Electrons at fillings 2/11, 1/3 and 1/2 of the n = 1 Landau level, near a stronger dielectric

Spin-polarized electrons on the infinite plane are confined to the n = 1 Landau level, with ν particles per flux quantum. Lengths are in magnetic lengths ℓ, and energies in e²/ℓ. A half-space with 9 times the host's permittivity begins at distance 0.6, which gives each unit charge an image −0.8. The pair potential is v(r) = 1/r − 0.8/√(r² + 1.44), with transform v̂(k) = 2π(1 − 0.8 exp(−1.2k))/k. The level's form factor is F = 1 − (1/2)x, with x = k². We bound ε, the least interaction energy per particle less the uniform mean field, in this projected model.

Bounds are rounded outwards: lower ones and their terms down, and upper ones (the trial states' energies) up. Gaps and percentages come from the printed numbers.

The guiding centres Rⱼ have a structure factor s = ⟨|Σⱼ exp(ik·Rⱼ)|²⟩/N ≥ 0, averaged over angles and without the mean density's peak. Write x = k² and [f] = ∫s f exp(−x/2) dx. A particle has on average aₘ = 2ν − 2(−1)ᵐ + [Lₘ] ≥ 0 partners of relative angular momentum m, with Laguerre's Lₘ(x). The statistics make aₘ = 0 for even m. With U = (1 − (1/2)x)² v̂/(4π), ε = ε₀ + [U]/2, where ε₀ = −½∫U exp(−x/2) dx = −0.29149, rounded down. Since s ≥ 0, any W ≤ U has [W] ≤ [U]. A certificate is a W whose moment the constraints bound from below. Interval arithmetic proves each inequality for all x > 0.

Those are the pair constraints. For three-fermion operators O, ⟨O†O + OO†⟩ ≥ 0 gives matrix conditions on the same unknowns. T2 is for a pair with odd m and a hole with angular momentum j about it, up to some m + j. Its diagonal is aₘ/4 + [ψ] ≥ 1, where ψ = 2(i!/(i + l)!) xˡ Lᵢ⁽ˡ⁾(x)² exp(−x/2), i = min(m, j) and l = |m − j|. T1 is for three particles, up to some total angular momentum, and starts with 3a₁ + a₃ ≥ 16 − 16/(3ν).

ν = 2/11.
W = 0.142L₀ + 0.03L₁ + 0.108L₂ + 0.019L₃ = 0.299 − 0.303x + 0.165x²/2 − 0.019x³/6 ≤ U

x | 0.5 | 1 | 1.7 | 4 | 7.5 | 10 | 15
U | 0.2615 | 0.0949 | 0.0072 | 0.2319 | 1.339 | 2.484 | 5.413
W | 0.1677 | 0.0753 | 0.0068 | 0.2043 | 1.331 | 2.352 | 3.629

So [W] = 0.402 − 0.598ν + 0.03a₁ + 0.019a₃, and ε ≥ −0.29149 + 0.14663 = −0.14486.

ν = 1/3. Use T2 for m = 1 and j = 2, with ψ = x(2 − x)² exp(−x/2). The optimum with pair constraints alone violates it, with a₁/4 + [ψ] = 0.768.
W = 0.0935L₀ + 0.0059L₁ + 0.0854L₂ + 0.0068L₃ + 0.0236ψ = 0.1916 − 0.1971x + 0.1058x²/2 − 0.0068x³/6 + 0.0236ψ ≤ U

x | 0.5 | 1 | 2 | 4 | 6 | 11.5 | 15
U | 0.2615 | 0.0949 | 0 | 0.2319 | 0.7819 | 3.281 | 5.413
W | 0.1268 | 0.0606 | −0.0001 | 0.2282 | 0.7814 | 3.275 | 5.346

So [W] = 0.356 − 0.3832ν + 0.0068a₃ + 0.0236(a₁/4 + [ψ] − 1), and ε ≥ −0.29149 + 0.11413 = −0.17736.

ν = 1/2. Use T2 for m = 1 and j = 2, with ψ = x(2 − x)² exp(−x/2). The optimum with pair constraints alone violates it, with a₁/4 + [ψ] = 0.700.
W = 0.1068L₀ + 0.0193L₁ + 0.0883L₂ + 0.007L₃ + 0.0304ψ = 0.2214 − 0.2169x + 0.1093x²/2 − 0.007x³/6 + 0.0304ψ ≤ U

x | 0.5 | 1 | 1.6 | 4 | 6.7 | 11.8 | 15
U | 0.2615 | 0.0949 | 0.0130 | 0.2319 | 1.029 | 3.449 | 5.413
W | 0.1531 | 0.0764 | 0.0130 | 0.2194 | 1.028 | 3.449 | 5.369

So [W] = 0.1674 + 0.0031a₃ + 0.0304(a₁/4 + [ψ] − 1) + 0.0039(3a₁ + a₃ − 16/3), and ε ≥ −0.29149 + 0.08370 = −0.20779.

Upper bounds come from Hartree–Fock states. Uniform occupation gives νε₀, and each density wave adds its direct energy less its exchange.

State | ν = 2/11 | ν = 1/3 | ν = 1/2
uniform occupation | −0.0529 | −0.0971 | −0.1457
stripes | −0.1086 (period 5.3) | −0.1512 (period 4.9) | −0.1881 (period 5)
triangular Wigner crystal | −0.1241 | −0.1554 | −0.1825
triangular crystal of 2-particle bubbles | −0.0910 | −0.1536 | −0.1894
triangular crystal of 3-particle bubbles | – | −0.1351 | −0.1858

Optimized lower bounds follow, first from the pair constraints up to a given m, and last with one group of them left out.

Constraints | ν = 2/11 | ν = 1/3 | ν = 1/2 | Time
s ≥ 0 alone | −0.2915 | −0.2915 | −0.2915 | –
m ≤ 1 | −0.2915 | −0.2915 | −0.2915 | 0.04 s
m ≤ 3 | −0.1437 | −0.1806 | −0.2136 | 0.05 s
m ≤ 5 | −0.1330 | −0.1803 | −0.2134 | 0.08 s
m ≤ 7 | −0.1313 | −0.1801 | −0.2134 | 0.07 s
m ≤ 11 | −0.1311 | −0.1797 | −0.2130 | 0.1 s
m ≤ 15 | −0.1310 | −0.1795 | −0.2126 | 0.1 s
m ≤ 19 | −0.1310 | −0.1795 | −0.2126 | 0.1 s
pairs and T1 to 15 | −0.1310 | −0.1795 | −0.2042 | 0.3 s
pairs and T2 to 4 | −0.1310 | −0.1771 | −0.2073 | 0.2 s
pairs and T2 to 10 | −0.1309 | −0.1728 | −0.2033 | 0.4 s
pairs and T1 to 15 and T2 to 16 | −0.1306 | −0.1710 | −0.2014 | 1.2 s
m ≤ 19 without the statistics' zeros | −0.1310 | −0.1798 | −0.2134 | –
m ≤ 19 without aₘ ≥ 0 | −0.1638 | −0.1874 | −0.2135 | –

With gaps relative to the best trial state's gain over uniform occupation:
At ν = 2/11, −0.1306 ≤ ε ≤ −0.1241 (9.1%); T1 and T2 close 5.8% of the gap that pairs leave.
At ν = 1/3, −0.1710 ≤ ε ≤ −0.1554 (27%); T1 and T2 close 35% of the gap that pairs leave.
At ν = 1/2, −0.2014 ≤ ε ≤ −0.1894 (27%); T1 and T2 close 48% of the gap that pairs leave.

The first amplitudes at the relaxations' optima are uncertified, and 0 means under 0.0005.

m | 1 | 3 | 5 | 7
pseudopotential Vₘ | 0.142 | 0.0997 | 0.0579 | 0.0445
ν = 2/11: aₘ with pair constraints | 0 | 0 | 0 | 0
with T1 and T2 | 0 | 0 | 0 | 0.57
in the best trial state | 0.01 | 0.09 | 0.46 | 1.09
ν = 1/3: aₘ with pair constraints | 0.13 | 0 | 5.08 | 1.24
with T1 and T2 | 0.59 | 0 | 2.90 | 1.68
in the best trial state | 0.28 | 1.40 | 2.08 | 1.52
ν = 1/2: aₘ with pair constraints | 1.49 | 0 | 5.08 | 1.71
with T1 and T2 | 1.52 | 0.87 | 3.20 | 2.09
in the best trial state | 1.46 | 1.64 | 2.28 | 2.47